Ground-state bootstrap of two planar rotors with nematic coupling

The angles φⱼ have period 2π, and nⱼ = −i ∂/∂φⱼ has no cut-off. H = n₁² + 2n₂² + V, with
  V = −2 cos φ₁ − 2 cos φ₂ + 0.25 cos(φ₁ − φ₂) − 0.5 cos(2φ₁ − 2φ₂).
Bound the ground energy E₀ on both sides.

Bounds, including derived ones, are rounded outwards (lower ones down, upper ones up). Gaps and growth factors come from the printed numbers.

The ground state is invariant under (φ₁, φ₂) → (−φ₁, −φ₂). For an angle θ, write i[H, θ] = 2κm with [θ, m] = i, and V′ = i[m, V]. The stationarity of m sin tθ is the recursion 2κt⟨m cos tθ m⟩ = ⟨V′ sin tθ⟩ − ½κt³⟨cos tθ⟩. For instance, at t = 1:
  θ = 2φ₁ − 2φ₂: κ = 12, m = (n₁ − 2n₂)/6, V′ = (8 sin φ₁ − 16 sin φ₂ − 3 sin(φ₁ − φ₂) + 12 sin(2φ₁ − 2φ₂))/24
    ⟨m cos θ m⟩ = (12 − 3⟨cos(φ₁ − φ₂)⟩ + 16⟨cos(2φ₁ − φ₂)⟩ + 8⟨cos(φ₁ − 2φ₂)⟩ − 288⟨cos(2φ₁ − 2φ₂)⟩ − 8⟨cos(3φ₁ − 2φ₂)⟩ − 16⟨cos(2φ₁ − 3φ₂)⟩ + 3⟨cos(3φ₁ − 3φ₂)⟩ − 12⟨cos(4φ₁ − 4φ₂)⟩)/1152
  θ = φ₁: κ = 1, m = n₁, V′ = 2 sin φ₁ − 0.25 sin(φ₁ − φ₂) + sin(2φ₁ − 2φ₂)
    ⟨m cos θ m⟩ = (8 − 4⟨cos φ₁⟩ − ⟨cos φ₂⟩ − 8⟨cos 2φ₁⟩ + ⟨cos(2φ₁ − φ₂)⟩ + 4⟨cos(φ₁ − 2φ₂)⟩ − 4⟨cos(3φ₁ − 2φ₂)⟩)/16
  θ = φ₁ − φ₂: κ = 3, m = (n₁ − 2n₂)/3, V′ = (8 sin φ₁ − 16 sin φ₂ − 3 sin(φ₁ − φ₂) + 12 sin(2φ₁ − 2φ₂))/12
    ⟨m cos θ m⟩ = (−3 + 16⟨cos φ₁⟩ + 8⟨cos φ₂⟩ − 24⟨cos(φ₁ − φ₂)⟩ − 8⟨cos(2φ₁ − φ₂)⟩ − 16⟨cos(φ₁ − 2φ₂)⟩ + 3⟨cos(2φ₁ − 2φ₂)⟩ − 12⟨cos(3φ₁ − 3φ₂)⟩)/144

For a real periodic F, H is the local energy ε = (H exp F)/exp F plus a positive form in the operators ∂ⱼ − ∂ⱼF. Take
  F = 0.89 cos φ₁ + 0.57 cos φ₂ + 0.01 cos(φ₁ − φ₂) + 0.03 cos(2φ₁ − 2φ₂)
  ∂₁F = −0.89 sin φ₁ − 0.01 sin(φ₁ − φ₂) − 0.06 sin(2φ₁ − 2φ₂)
  ∂₂F = −0.57 sin φ₂ + 0.01 sin(φ₁ − φ₂) + 0.06 sin(2φ₁ − 2φ₂)
  ε = −0.7265 − 1.1214 cos φ₁ − 0.8689 cos φ₂ + 0.39605 cos 2φ₁ + 0.2782 cos(φ₁ − φ₂) + 0.3249 cos 2φ₂ − 0.0595 cos(2φ₁ − φ₂) − 0.042 cos(φ₁ − 2φ₂) − 0.13985 cos(2φ₁ − 2φ₂) + 0.0534 cos(3φ₁ − 2φ₂) + 0.0684 cos(2φ₁ − 3φ₂) + 0.0018 cos(3φ₁ − 3φ₂) + 0.0054 cos(4φ₁ − 4φ₂)
A sum of squares proves ε ≥ −2.01, so E₀ ≥ −2.01.

At level L, an operator O combines products of up to L of V's exponentials, and of up to L − 1 with one nⱼ. Every state has ⟨O†O⟩ ≥ 0, and the ground state is stationary and has ⟨O†[H, O]⟩ ≥ 0 too. The least and greatest ⟨H⟩ that they allow bound E₀, by exactly checked semidefinite duals. The gap is from the lower bound to the best trial energy, relative to the energy gained from V, −E₀ ≈ 1.75.

L | operators | lower, from ⟨O†O⟩ alone | lower | upper | gap | seconds
1 | 11 | −1.98 | −1.93 | none | 0.10 | 0.08
2 | 45 | −1.767 | −1.7528 | −1.23 | 0.0015 | 0.9
3 | 109 | −1.7524 | −1.7501584 | −1.59 | 1.3×10⁻⁶ | 18

Trial states give E₀ ≤ −1.7433 (a product state) and E₀ ≤ −1.7501562 (all |nⱼ| ≤ 15). The bootstrap's upper bound can't pass about −1.674, the ground energy with n shifted by (0.5, 0.5), whose commutators are the same. With constraints left out at level 2:

restriction | lower | distance from the best trial energy grows by
no exponential multiplies an nⱼ | −1.786 | ×14
⟨O†[H, O]⟩ ≥ 0 only at level 1, stationarity kept | −1.765 | ×5.6
no new operator uses 2φ₁ − 2φ₂ | −1.7554 | ×2.0
no new operator uses φ₁ | −1.765 | ×5.6
no new operator uses φ₁ − φ₂ | −1.7541 | ×1.5

The constraints bound other means too. The last two columns are uncertified.

mean of | certified at level 2, with ⟨H⟩ ≤ the trial energy | an optimum of ⟨O†O⟩ ≥ 0 at level 1 | product state
cos(2φ₁ − 2φ₂) | [0.0865, 0.0890] | 0.051 | 0.059
cos(φ₁ − φ₂) | [0.443, 0.468] | 0.44 | 0.45
cos φ₁ | [0.736, 0.751] | 0.72 | 0.74
cos φ₂ | [0.592, 0.623] | 0.66 | 0.60
n₁² | [0.407, 0.433] | 0.29 | 0.42
n₁n₂ | [−0.0021, 0.0018] | 0.013 | 0 within 10⁻⁴
n₂² | [0.218, 0.246] | 0.20 | 0.23

The mean of 0.25 cos(φ₁ − φ₂) is provably positive, so that term is frustrated. O = −sin φ₁ has zero mean, ⟨O[H, O]⟩ ≤ 0.662 and ⟨O²⟩ ≥ 0.338, so E₁ − E₀ ≤ 1.959 (diagonalization gives 1.746). Second-order perturbation theory gives −3.02, which is provably too low. The harmonic approximation min V + ½Σω, with min V ≈ −4.25 and ω ≈ 2.25, 4.18, gives −1.035, which is provably too high.